Which solvable potential comes closest to the sech well?

In the continuum in three dimensions, H = −∇² + V(r) (ħ = 1, mass ½), with V(r) = −120 sech(r). With n radial nodes, bound the levels (n = 1, ℓ = 0), (n = 0, ℓ = 2), (n = 1, ℓ = 1) and (n = 2, ℓ = 0) by pointwise comparison with solvable potentials. Errors, in brackets, are relative to the binding energy.

Bounds are rounded outwards (lower ones down, upper ones up). Errors and the gap come from the printed numbers.

Let U be V plus the centrifugal term. If U − W ≥ c everywhere, min–max puts each level above c plus W's level, and U − W ≤ c puts it below. Each c is proved in interval arithmetic, for rounded parameters. Only some of the forms tried are listed. On each side the last is the best, leaving aside any that barely improves on a simpler one. Errors are measured from the middle of the node count's interval.

For n = 1, ℓ = 0, U = −120 sech(r), and a validated node count gives −73.218 < E < −73.217.
- The Coulomb form, W = s(s − 1)/r² − b/r, has the level −b²/(2n + 2s)². With s = 1 and b = 14.8: W = −14.8/r and U − W ≥ −77, tightest at r ≈ 0.54. Adding −(14.8/4)² ≈ −13.69 gives E ≥ −90.7 (24%).
- The Pöschl–Teller form, W = α²s(s − 1)/sinh²(αr) − α²b(b + 1) sech²(αr), has the level −α²(b − s − 2n)² if b > s + 2n. With α = 0.75, s = 0.99 and b = 13.1: W = −0.00556875/sinh²(0.75r) − 103.899375 sech²(0.75r) and U − W ≥ −15.876, tightest at r ≈ 0.31. Adding −(0.75·10.11)² ≈ −57.4943 gives E ≥ −73.38 (0.22%).
- From below, the search found no gain from moving s away from 1 in the Coulomb form.
- The oscillator form, W = s(s − 1)/r² + b²r², has the level b(4n + 2s + 1). With s = 1 and b = 6.25: W = 39.0625r² and U − W ≤ −114.65, tightest at r ≈ 0.75. Adding 6.25·7 ≈ 43.75 gives E ≤ −70.9 (3.2%).
- Pöschl–Teller, with α = 0.68, s = 1 and b = 15.6: W = −119.743104 sech²(0.68r) and U − W ≤ 0.638, tightest at r ≈ 0.68. Adding −(0.68·12.6)² ≈ −73.411 gives E ≤ −72.77 (0.61%).
- From above, the search found no gain from moving s away from 1 in the oscillator form.
The gap is 0.83%. This is how far the two best curves lie from U:
r | 0.11 | 0.25 | 0.78 | 1 | 1.3
probability inside r | 2% | 15% | 50% | 82% | 98%
Pöschl–Teller, below | 0.610 | 0.018 | 0.098 | 0.103 | 0.312
Pöschl–Teller, above | 0.840 | 0.635 | 0.055 | 0.559 | 1.874

For n = 0, ℓ = 2, U = −120 sech(r) + 6/r², and a validated node count gives −72.1321 < E < −72.1320.
- Coulomb, with s = 3 and b = 26.3: W = 6/r² − 26.3/r and U − W ≥ −58.08, tightest at r ≈ 0.68. Adding −(26.3/6)² ≈ −19.21 gives E ≥ −77.3 (7.2%).
- Pöschl–Teller, with α = 0.76, s = 2.99 and b = 12.8: W = 3.43677776/sinh²(0.76r) − 102.027264 sech²(0.76r) and U − W ≥ −16.6134, tightest at r ≈ 0.89. Adding −(0.76·9.81)² ≈ −55.5860 gives E ≥ −72.200 (0.094%).
- Oscillator, with s = 3 and b = 6.3: W = 6/r² + 39.69r² and U − W ≤ −115, tightest at r ≈ 0.74. Adding 6.3·7 ≈ 44.10 gives E ≤ −70.9 (1.7%).
- Pöschl–Teller, with α = 0.68, s = 3 and b = 15.5: W = 2.7744/sinh²(0.68r) − 118.2588 sech²(0.68r) and U − W ≤ 0.335, tightest at r ≈ 0.74. Adding −(0.68·12.5)² ≈ −72.250 gives E ≤ −71.91 (0.31%).

For n = 1, ℓ = 1, U = −120 sech(r) + 2/r², and a validated node count gives −62.0123 < E < −62.0122.
- Coulomb, with s = 2 and b = 26.7: W = 2/r² − 26.7/r and U − W ≥ −57.5, tightest at r ≈ 0.68. Adding −(26.7/6)² ≈ −19.803 gives E ≥ −77.4 (25%).
- Pöschl–Teller, with α = 0.74, s = 1.99 and b = 13.4: W = 1.07882676/sinh²(0.74r) − 105.664896 sech²(0.74r) and U − W ≥ −13.6076, tightest at r ≈ 1.2. Adding −(0.74·9.41)² ≈ −48.4889 gives E ≥ −62.097 (0.14%).
- Oscillator, with s = 2 and b = 5.83: W = 2/r² + 33.9889r² and U − W ≤ −111.25, tightest at r ≈ 0.88. Adding 5.83·9 ≈ 52.47 gives E ≤ −58.7 (5.3%).
- Pöschl–Teller, with α = 0.67, s = 2 and b = 15.7: W = 0.8978/sinh²(0.67r) − 117.697091 sech²(0.67r) and U − W ≤ 0.031, tightest at r ≈ 0.87 and 11. Adding −(0.67·11.7)² ≈ −61.450 gives E ≤ −61.41 (0.97%).

For n = 2, ℓ = 0, U = −120 sech(r), and a validated node count gives −52.546 < E < −52.545.
- Coulomb, with s = 1 and b = 26.7: W = −26.7/r and U − W ≥ −57.5, tightest at r ≈ 0.68. Adding −(26.7/6)² ≈ −19.803 gives E ≥ −77.4 (47%).
- Pöschl–Teller, with α = 0.74, s = 1 and b = 13.5: W = −107.1927 sech²(0.74r) and U − W ≥ −13.216, tightest at r ≈ 1.3. Adding −(0.74·8.5)² ≈ −39.5641 gives E ≥ −52.79 (0.47%).
- Oscillator, with s = 1 and b = 5.39: W = 29.0521r² and U − W ≤ −106.8, tightest at r ≈ 1.0. Adding 5.39·11 ≈ 59.29 gives E ≤ −47.5 (9.6%).
- Pöschl–Teller, with α = 0.66, s = 1 and b = 15.9: W = −117.050076 sech²(0.66r) and U − W ≤ 0.133, tightest at r ≈ 0.98. Adding −(0.66·10.9)² ≈ −51.754 gives E ≤ −51.62 (1.8%).

By these comparisons, the step from (n = 1, ℓ = 0) up to (n = 0, ℓ = 2) is between 0.57 and 1.47, which proves their order.